Is the ground state in a magnetic field rotationally symmetric?

(a) A particle in the plane has H = −∇² − BL + B²r²/4 + v, with L its angular momentum, B = 3 and v = r⁴ + 2/r². Let E(m) be its lowest energy with L = m. Without a field the ground state has m = 0. Prove or refute that it still has.
(b) As in (a), with v = r⁴ + 4/r².
(c) As in (a), with v = r⁴ + 16/r².

Bounds are rounded outwards (lower ones down, upper ones up). Differences and percentages come from the rounded numbers as printed.

(a) For ψ = rᵐe^(imθ)f(r) with m ≥ 0, f is a radial function in 2m + 2 dimensions with V = v + B²r²/4 − mB, and E(−m) = E(m) + 2mB.

For m = 1, V = r⁴ + 9r²/4 − 3 + 2/r². Take f = φ = r e^(−5r²/4), so that f′/φ = 1/r − 5r/2. Averaging over the normalized φ², ⟨rⁿ⁺²⟩/⟨rⁿ⟩ = (n + 6)/5, so ⟨1/r²⟩ = 5/4, ⟨r²⟩ = 6/5 and ⟨r⁴⟩ = 48/25. Then
  kinetic = ⟨25r²/4 − 5 + 1/r²⟩ = 15/2 − 5 + 5/4 = 15/4
  potential = ⟨r⁴ + 9r²/4 − 3 + 2/r²⟩ = 48/25 + 27/10 − 3 + 5/2 = 103/25
and E(1) ≤ 15/4 + 103/25 = 787/100 = 7.87.

For m = 0, V = r⁴ + 9r²/4 + 2/r². For real W(r), integrating ‖ψ′ + Wψ‖² by parts gives H = A†A + U, with A = d/dr + W and U = V + div W − W², where div W = W′ + W/r (it is enough to treat ψ that vanish near r = 0). As A†A ≥ 0, E(0) ≥ inf U, and a number lies under U if the difference can be written with no negative term. With W = br + a/r, U = r⁴ + (9/4 − b²)r² + 2b − 2ab + (2 − a²)/r², and inf U is largest near a = −1.41 and b = 2.13. For W = 2r − 4/(3r),
  div W = 4 and W² = 4r² − 16/3 + 16/(9r²)
  U = r⁴ − 7r²/4 + 28/3 + 2/(9r²)
  r²(U − 79/9) = r⁶ − 7r⁴/4 + 5r²/9 + 2/9 = (r² − 1)²(r² + 2/9) + r⁴/36 ≥ 0
so E(0) ≥ 79/9 > 8.77.

So the claim is false. Uncertified, the levels for m = 0 to 3 are 9.445, 7.851, 8.138 and 9.300. The proved E(0) − E(1) ≥ 8.77 − 7.87 = 0.9 is 56% of the numerical difference.

(b) For m = 2, V = r⁴ + 9r²/4 − 6 + 4/r². Take f = φ = r e^(−5r²/4), so that f′/φ = 1/r − 5r/2. Averaging over the normalized φ², ⟨rⁿ⁺²⟩/⟨rⁿ⟩ = (n + 8)/5, so ⟨1/r²⟩ = 5/6, ⟨r²⟩ = 8/5 and ⟨r⁴⟩ = 16/5. Then
  kinetic = ⟨25r²/4 − 5 + 1/r²⟩ = 10 − 5 + 5/6 = 35/6
  potential = ⟨r⁴ + 9r²/4 − 6 + 4/r²⟩ = 16/5 + 18/5 − 6 + 10/3 = 62/15
and E(2) ≤ 35/6 + 62/15 = 299/30 < 9.97.

For m = 0, V = r⁴ + 9r²/4 + 4/r². With W = br + a/r, U = r⁴ + (9/4 − b²)r² + 2b − 2ab + (4 − a²)/r², and inf U is largest near a = −2.00 and b = 2.22. For W = 7r/3 − 2/r,
  div W = 14/3 and W² = 49r²/9 − 28/3 + 4/r²
  U = r⁴ − 115r²/36 + 14
  U − 103/9 = r⁴ − 115r²/36 + 23/9 = (r² − 115/72)² + 23/5184 ≥ 0
so E(0) ≥ 103/9 > 11.44.

So the claim is false. Uncertified, the levels for m = 0 to 4 are 12.061, 10.145, 9.932, 10.729 and 12.135. The proved E(0) − E(2) ≥ 11.44 − 9.97 = 1.47 is 69% of the numerical difference.

(c) For m = 3, V = r⁴ + 9r²/4 − 9 + 16/r². Take f = φ = r³ e^(−3r²/2), so that f′/φ = 3/r − 3r. Averaging over the normalized φ², ⟨rⁿ⁺²⟩/⟨rⁿ⟩ = (n + 14)/6, so ⟨1/r²⟩ = 1/2, ⟨r²⟩ = 7/3 and ⟨r⁴⟩ = 56/9. Then
  kinetic = ⟨9r² − 18 + 9/r²⟩ = 21 − 18 + 9/2 = 15/2
  potential = ⟨r⁴ + 9r²/4 − 9 + 16/r²⟩ = 56/9 + 21/4 − 9 + 8 = 377/36
and E(3) ≤ 15/2 + 377/36 = 647/36 < 17.98.

For m = 0, V = r⁴ + 9r²/4 + 16/r². With W = br + a, U = r⁴ + (9/4 − b²)r² − 2abr + 2b − a² + a/r + 16/r², and inf U is largest near a = −6.26 and b = 5.05. For W = 5r − 31/5,
  div W = 10 − 31/(5r) and W² = 25r² − 62r + 961/25
  U = r⁴ − 91r²/4 + 62r − 711/25 − 31/(5r) + 16/r²
  r²(U − 21) = r⁶ − 91r⁴/4 + 62r³ − 1236r²/25 − 31r/5 + 16 = (r − 2)²[(r − 6/5)²(r² + 2735r/432 + 25/9) + 251r³/5400 + r²/15] + 9r⁵/400 + 7r⁴/100 ≥ 0
so E(0) ≥ 21.

So the claim is false. Uncertified, the levels for m = 0 to 5 are 21.713, 19.340, 18.135, 17.902, 18.426 and 19.534. The proved E(0) − E(3) ≥ 21 − 17.98 = 3.02 is 79% of the numerical difference.